Spin conditions in density-matrix bounds: SbH⁻ at 3.5 Å, (5e, 4o)

The bond is stretched from 1.75 to 3.5 Å. H is the Coulomb Hamiltonian of 5 electrons in the 4 natural orbitals of a ²B₂ CASSCF/def2-TZVP (core potential on Sb) solution, with 10 inner orbitals (5 a₁, 1 a₂, 2 b₁, 2 b₂) kept full. This finite model is defined by its integrals in double precision, and its lower bounds say nothing about the continuum.

Orbitals (C2v labels; main atomic weights):
1 (b₁): Sb 5pπ
2 (a₁): σ; H 1s 56%, Sb 5p 42%
3 (b₂): Sb 5pπ
4 (a₁): σ*; Sb 5p 56%, H 1s 43%

The determinant Φ with occupations |2210⟩ and unpaired spins up lies at −239.6862 hartree. E is H's lowest doublet eigenvalue, in millihartree (mEh) from there, and −E will be called the correlation energy. How much does each way of imposing the spin tighten the lower bound, and can the bounds order the doublet and the quartet of this H?

Energy bounds are rounded outwards (lower ones down, upper ones up). The gaps and percentages that follow come from the printed numbers, and are rounded up where marked ≤.

⟨H⟩ is linear in the one- and two-electron density matrices (the moments), so its minimum under conditions that every state obeys is a lower bound, here certified in interval arithmetic. The minimizing moments are called the optimum. With annihilators a, occupations n = a†a and their total N, ⟨B†B⟩ ≥ 0 for any linear combination B of monomials aa (D), a†a† (Q) or a†a (G). For aaa (T1) or a†aa (T2), the three-electron terms cancel in ⟨B†B + BB†⟩ ≥ 0. T2′ is ⟨B†B + CC†⟩ ≥ 0, where C is of type a†aa and B adds single annihilators to it.

Full CI (5 ²B₂ functions) gives a state Ψ with the leading weights |2210⟩ 0.6871, |2012⟩ 0.2118, |2111⟩ 0.1007, |0212⟩ 0.0004 and occupations 1.999, 1.476, 1.000, 0.525. Ψ proves E ≤ −87.278 and is numerically exact, so a lower bound's gap to that is its own slack. The lowest quartet (⁴B₂, led by |2111⟩ 1.00) is at most −71.212.

With only ⟨X(N − 5)⟩ = 0, for X = 1 or a†a, every spin is admitted. ⟨X(S_z − 1/2)⟩ = 0 admits every S ≥ 1/2. ⟨S²⟩ = 3/4 can also be put on spin-averaged moments. One can also fix ⟨S²⟩ together with any S_z of the doublet. In the top component, S_z = 1/2, which is Ψ's and has 3 ↑ and 2 ↓ electrons, ⟨S₋S₊⟩ = 3/4 − 1/2×3/2 = 0, so ⟨XS₊⟩ = 0 as well.

Lower bounds on E, with gaps over the correlation energy:
imposed | moments | DQG | DQG+T1 | DQG+T1+T2′ | seconds | ⟨S²⟩ at DQG
no spin | 35 | −89.77 (2.9%) | −87.725 (0.51%) | −87.289 (0.013%) | 0.08/0.09/0.2 | 0.78
S², averaged | 35 | −89.76 (2.8%) | −87.710 (0.49%) | −87.286 (0.0092%) | 0.07/0.1/0.2 | 0.75
S_z = 1/2 alone | 70 | −87.286 (0.0092%) | −87.279 (≤ 0.0012%) | −87.279 (≤ 0.0012%) | 0.1/0.2/0.4 | 0.75
S², S_z = 1/2, S₊ | 70 | −87.279 (≤ 0.0012%) | −87.279 (≤ 0.0012%) | −87.279 (≤ 0.0012%) | 0.1/0.2/0.3 | 0.75

The top component closes 99.96% of the averaged DQG gap.

With averaged moments, the DQG optimum violates T1, for example on orbitals 2 [σ], 3 [Sb 5pπ] and 4 [σ*]. Take B₁ = a₄↓a₄↑a₃↑ and B₂ = a₄↑a₃↓a₂↑ (braces are anticommutators).
rounded mean of | averaged Ψ | DQG
{B₁†, B₁} = n₃↑n₄↑n₄↓ + (1−n₃↑)(1−n₄↑)(1−n₄↓) = 1 − n₃↑ − n₄↑ − n₄↓ + n₃↑n₄↑ + n₃↑n₄↓ + n₄↑n₄↓ | 0.450 | 0.486
{B₂†, B₂} = n₂↑n₃↓n₄↑ + (1−n₂↑)(1−n₃↓)(1−n₄↑) | 0.067 | 0.016
{B₁†, B₂} = −[n₄↑ + (1−n₄↑)]a†₃↑a†₄↓a₃↓a₂↑ = −a†₃↑a†₄↓a₃↓a₂↑ | 0.167 | 0.152
In the last column the cross term's size exceeds the Cauchy–Schwarz limit √(0.486×0.016) = 0.088. For B = B₁ − 3B₂, ⟨B†B + BB†⟩ = 0.486 + 9×0.016 − 6×0.152 = −0.282, against 0.051 in the averaged Ψ.

With averaged moments, the DQG optimum violates T2, for example on orbitals 2 [σ], 3 [Sb 5pπ] and 4 [σ*]. Take B₁ = a†₃↓a₃↑a₂↑ and B₂ = a†₂↓a₄↑a₂↑.
rounded mean of | averaged Ψ | DQG
{B₁†, B₁} = n₂↑n₃↑(1−n₃↓) + (1−n₂↑)(1−n₃↑)n₃↓ = n₃↓ + n₂↑n₃↑ − n₂↑n₃↓ − n₃↑n₃↓ | 0.466 | 0.487
{B₂†, B₂} = n₂↑(1−n₂↓)n₄↑ + (1−n₂↑)n₂↓(1−n₄↑) | 0.067 | 0.013
{B₁†, B₂} = −[n₂↑ + (1−n₂↑)]a†₂↓a†₃↑a₄↑a₃↓ = −a†₂↓a†₃↑a₄↑a₃↓ | 0.167 | 0.152
In the last column the cross term's size exceeds the Cauchy–Schwarz limit √(0.487×0.013) = 0.080. For B = B₁ − 3B₂, ⟨B†B + BB†⟩ = 0.487 + 9×0.013 − 6×0.152 = −0.308, against 0.067 in the averaged Ψ.

The quartet is bounded with averaged moments and ⟨S²⟩ = 15/4. With the top component's bounds and the two trial energies, that encloses its height above the doublet.
conditions | quartet ≥ | at least | at most
DQG | −71.213 | −71.213 − (−87.278) = 16.065 | −71.212 − (−87.279) = 16.067
DQG+T1 | −71.213 | −71.213 − (−87.278) = 16.065 | −71.212 − (−87.279) = 16.067
DQG+T1+T2′ | −71.213 | −71.213 − (−87.278) = 16.065 | −71.212 − (−87.279) = 16.067
DQG proves that the doublet is the lower of the two in these orbitals, and the last rung pins the splitting to a width of 0.002, or 0.012% of the trial energies' difference.